Freezing one spin at a time: a lower bound for a C₁₃H₁₁ cation with two hexagons in the Hubbard model

The neutral parent is C₁₃H₁₁, with the SMILES [CH2]c1ccc2ccc(C=C)cc2c1. Its 13 carbons, numbered in that order, have one π orbital each, and the 14 bonds are 1–2–…–10, 11–12–13, 2–13, 5–12 and 8–11. The Hamiltonian is H = −t Σ hᵢⱼ + U Σ nᵢ↑nᵢ↓, where hᵢⱼ = Σσ (c†ᵢσ cⱼσ + h.c.) hops along a bond. Here t = 1 and U = 2, so energies are in units of t.

We bound E₀, the lowest energy of this finite lattice model with 12 π electrons, from below using only 13×13 matrices.

Bounds are rounded outwards (lower ones down, upper ones up), unless marked “about”. Gaps and percentages come from the printed numbers.

The Hückel levels are ±2.366, ±1.894, ±1.476, ±1.231, ±0.892, ±0.567 and 0, so 12 free electrons close a shell below a gap of 0.567. Minimizing the one-body part and the interaction separately gives about −16.85. From above, the best determinant found, which breaks spin symmetry with |n↑ − n↓| up to 0.24, gives −11.227 and a matrix-product state of bond dimension 200 gives E₀ ≤ −12.120, a correlation energy of 0.893.

Every multiplet has a state with six electrons of each spin. Write H = H↑ + H↓, where H↑ has the up spins' one-body terms and half of the interaction. The down electrons don't move in H↑ (a Falicov–Kimball model), so its minimum is found by freezing them on six atoms, raising those by 1, and filling the lowest six levels. H↓ has the same minimum. There are 1,716 patterns, and all were bounded in interval arithmetic in 0.2 s. These are the lowest eight and the highest two. A bond is cut if just one of its ends holds a frozen electron.

frozen on | equivalent patterns | bonds cut | moving electrons there | energy ≥
{1, 3, 7, 9, 11, 13} | 1 | 11 | 1.52 | −6.4382
{1, 3, 5, 7, 11, 13} | 1 | 12 | 1.55 | −6.4330
{1, 3, 5, 9, 11, 13} | 1 | 12 | 1.55 | −6.4219
{1, 5, 7, 9, 11, 13} | 1 | 12 | 1.57 | −6.4104
{1, 3, 5, 7, 9, 13} | 1 | 12 | 1.58 | −6.4002
{1, 3, 5, 7, 10, 13} | 1 | 11 | 1.59 | −6.3886
{1, 3, 5, 10, 11, 13} | 1 | 11 | 1.59 | −6.3875
{1, 3, 7, 10, 11, 13} | 1 | 10 | 1.60 | −6.3873
{5, 6, 7, 8, 11, 12} | 1 | 3 | 2.26 | −5.7652
{6, 7, 8, 9, 10, 11} | 1 | 2 | 2.14 | −5.7567

With {1, 3, 7, 9, 11, 13} frozen, the filled levels are −2.120, −1.463, −1.219, −0.829, −0.537 and −0.269, and the next is 0.891. Before rounding, the filled levels add up to the table's first energy, so E₀ ≥ 2×(−6.4382) = −12.8764. That closes 84% of the distance from −16.85 to the upper bound and leaves 85% of the correlation energy.

Nothing yet makes the frozen and the moving electrons share one density, as the two spins do at Sᶻ = 0 in any multiplet. Adding Σ wᵢ(nᵢ↑ − nᵢ↓) to H↑ and subtracting it from H↓ leaves H unchanged, and keeps the halves mirror images. A moving electron now pays wᵢ and a frozen one −wᵢ. The table gives densities per spin and atom for the pattern above, each rounded on its own, and tuned values of w, with w₁ = 0.

atom | frozen | moving | trial state | w
1 | 1 | 0.14 | 0.36 | 0
2 | 0 | 0.64 | 0.46 | 0.2
3 | 1 | 0.28 | 0.48 | 0.16
4 | 0 | 0.66 | 0.48 | 0.16
5 | 0 | 0.47 | 0.46 | 0.17
6 | 0 | 0.66 | 0.48 | 0.18
7 | 1 | 0.29 | 0.46 | 0.15
8 | 0 | 0.66 | 0.49 | 0.18
9 | 1 | 0.30 | 0.50 | 0.17
10 | 0 | 0.75 | 0.49 | 0.14
11 | 1 | 0.27 | 0.47 | 0.15
12 | 0 | 0.63 | 0.48 | 0.21
13 | 1 | 0.24 | 0.40 | 0.1

lowest patterns now | bonds cut | filled levels' sum ≥ | Σw over the pattern | energy ≥
{1, 4, 6, 8, 10, 12} | 12 | −5.3558 | 0.87 | −6.2258
{1, 2, 6, 8, 10, 12} | 11 | −5.3095 | 0.91 | −6.2195
{3, 5, 7, 9, 11, 13} | 13 | −5.3172 | 0.9 | −6.2172
{2, 6, 8, 10, 11, 12} | 10 | −5.1568 | 1.06 | −6.2168
{2, 5, 7, 9, 11, 13} | 12 | −5.2751 | 0.94 | −6.2151
{1, 2, 4, 6, 10, 12} | 10 | −5.3248 | 0.89 | −6.2148

So E₀ ≥ 2×(−6.2258) = −12.4516, and the gap shrinks by 56%, to 37% of the correlation energy. For other U and electron numbers N the same steps give:

U | N | a lowest pattern at w = 0 | bonds cut | E₀ ≥ | with tuned w | E₀ ≤ (determinant)
−4 | 12 | {2, 4, 6, 8, 10, 12} | 14 | −33.140 | −32.856 | −30.465
0.5 | 12 | {1, 3, 5, 7, 11, 13} | 12 | −15.673 | −15.536 | −15.439
4 | 12 | {1, 3, 7, 9, 11, 13} | 11 | −10.475 | −9.907 | −7.294
8 | 12 | {1, 3, 7, 9, 11, 13} | 11 | −7.919 | −7.368 | −4.471
16 | 12 | {1, 3, 7, 9, 11, 13} | 11 | −5.933 | −5.575 | −3.094
2 | 10 | {1, 9, 10, 11, 13} | 6 | −13.446 | −12.830 | −11.785
2 | 14 | {2, 4, 5, 6, 8, 10, 12} | 11 | −10.877 | −10.452 | −9.227